The quadrupole moment Θ_xx of the triaminocyclopropenyl cation from density matrices under an energy cap

The triaminocyclopropenyl cation, C₃H₆N₃⁺, is the planar ring C(NH₂)–C(NH₂)–C(NH₂), numbered 1 to 3 in that order, with N4 on C1, N5 on C2 and N6 on C3. The ring atoms lie on a circle in the yz plane, with z pointing from its centre to C1 and numbers increasing from +z towards +y, and outside bonds are radial (120° angles within substituents). Its bonds, and their symmetric copies, are C1–C2 = 1.39, C1–N4 = 1.33 and N–H = 1.01 Å. Ĥ is the Coulomb Hamiltonian of 8 π electrons (36 more are frozen) in 6 orbitals: π₁² π₂² π₃² π₄² of Hartree–Fock (RHF) in cc-pVDZ, and the 2 virtual π combinations closest to the STO-3G space. Its rounded integrals define a finite-basis problem, not the continuum one. Energies are in mEh, with totals counted from E(RHF) = −280.214 Eh. The Fock levels are π₁ −786, π₂ −662, π₃ −662, π₄ −499, π₅ 117 and π₆ 117. Percentages are uncertified weights of vectors in excitations i → a of the RHF determinant (only the largest are listed).

ψ is the lowest of 57 ¹A₁ states (in C₂v), and A is the quadrupole moment Θ_xx, ½Σq(3x² − r²) over all charges q, about the centre of nuclear charge (in ea₀²). Operators are projected on these states. Enclose ⟨A⟩ in ψ by semidefinite programs over the 204 elements of the one- and two-electron density matrices, given the electron number N, the spin S and an upper bound U on the energy. Bounds are rounded outwards. Widths are taken from the printed bounds; other table entries, intermediate steps and diagnostics use unrounded values.

The one-electron matrix of A has the rounded eigenvalues −0.76, 0.42 (×2), 7.15, 7.22 (×2), and the nuclei and frozen electrons add −54.32. Filling the unrounded ones from either end with 4 pairs gives A₋ = −39.9 ≤ A ≤ A₊ = −10.2. Shell by shell, RHF gives −54.324 (nuclei and frozen electrons) + 2×1.698 (π₁) + 2×5.892 (π₂) + 2×5.892 (π₃) + 2×4.692 (π₄) ≈ −18.0. Every state has ⟨O†O⟩ ≥ 0 for O ~ aa (D), a†a† (Q) and a†a (G), and ⟨O†O + OO†⟩ ≥ 0 for aaa (T1) and a†aa (T2). For O ~ a†a that keep its spin and spatial symmetry, the eigenstate ψ also obeys 7 Brillouin equations ⟨[Ĥ, O]⟩ = 0 (B) and, being the lowest, stability, ⟨[O†, [Ĥ, O]]⟩ ≥ 0 (St). So ⟨A⟩ lies between the extremes of A over all density matrices that pass these tests and have ⟨Ĥ⟩ ≤ U; no gap is needed. With U = −26.70, from full CI, verified dual solutions give these intervals, whose widths are in units of 0.254, the distance from RHF's −17.973 to the uncertified true −18.227:
conditions | largest block | seconds | energy ≥ | ⟨A⟩ | width
D and occupations ≤ 2 | 13 | 0.26 | −2035 | [−38.3, −10.2] | 110
DQ | 13 | 0.39 | −38 | [−20.2, −17.1] | 12
DQG | 20 | 0.69 | −28.5 | [−18.9, −17.6] | 5.1
DQG + B | 20 | 0.68 | −28.5 | [−18.49, −18.09] | 1.6
DQG + T1 + T2 | 112 | 7.4 | −26.718 | [−18.29, −18.16] | 0.51
DQG + T1 + T2 + B | 112 | 7.4 | −26.718 | [−18.247, −18.209] | 0.15

B removes 69% of the DQG width. It cannot raise the energy bound, since the relaxed set is closed under orbital rotations. T1 and T2 take the distance from that bound to U from 1.8 to 0.018, for which a square-root law predicts a width of 1.3×√(0.018/1.8) ≈ 0.13; it is 0.13. Keeping occupations between 0 and 2, DQG + B gives [−18.61, −17.98] without D, [−19.7, −17.9] without Q and [−19.2, −18.0] without G.

On states of this N and S, with the squares O†O sorted by O's spin, the DQG certificates read, with rounded multipliers, A + 18.9 ⪰ 0.178(U − Ĥ) + squares, whose mean in ψ includes 32% from singlet G, 27% from singlet Q and 19% from triplet G; and −17.6 − A ⪰ 0.168(U − Ĥ) + squares, whose mean in ψ includes 31% from singlet G, 24% from singlet D and 23% from singlet Q. DQG's extreme one-electron density matrices (uncertified) differ most in:
element | of A | at the minimum | in ψ | at the maximum
π₂–π₅ | 2.7 | −0.075 | −0.023 | 0.027
π₃–π₆ | 2.7 | −0.075 | −0.023 | 0.027
π₆ | 1.75 | 0.034 | 0.025 | 0.027
π₅ | 1.75 | 0.034 | 0.025 | 0.027
The minimum has |⟨[Ĥ, O]⟩| = 63 for the rotation of π₃ into π₆, and a violated doublet T2 condition, led by a†(π₅) a(π₅) a(π₄). The maximum has |⟨[Ĥ, O]⟩| = 62 for the rotation of π₂ into π₅, and a violated doublet T2 condition, led by a†(π₆) a(π₆) a(π₄).

Looser caps give these intervals, beside the extremes over genuine states under the same cap:
cap U | all ¹A₁ states (uncertified) | DQG | DQG + B | DQG + B + St
none | – | [−39.9, −10.2] | [−38.4, −15.3] | [−30.8, −17.1]
0 (RHF) | [−20.7, −16.0] | [−20.8, −16.0] | [−19.3, −17.6] | [−19.3, −17.7]
−26.2 (CISD) | [−18.55, −17.91] | [−19.0, −17.6] | [−18.52, −18.06] | [−18.52, −18.06]
−26.70 (full CI) | [−18.257, −18.197] | [−18.9, −17.6] | [−18.49, −18.09] | [−18.49, −18.09]

Under the RHF and CISD caps, DQG + B gives a narrower interval than perfect knowledge of which density matrices belong to states would. With no cap, B and St leave 46% of DQG's interval, and B alone 78%. The RHF value, −17.9734, is first excluded by DQG + B, and DQG + T1 + T2 + B proves that correlation in this space lowers ⟨A⟩ by 0.235 to 0.274 ea₀².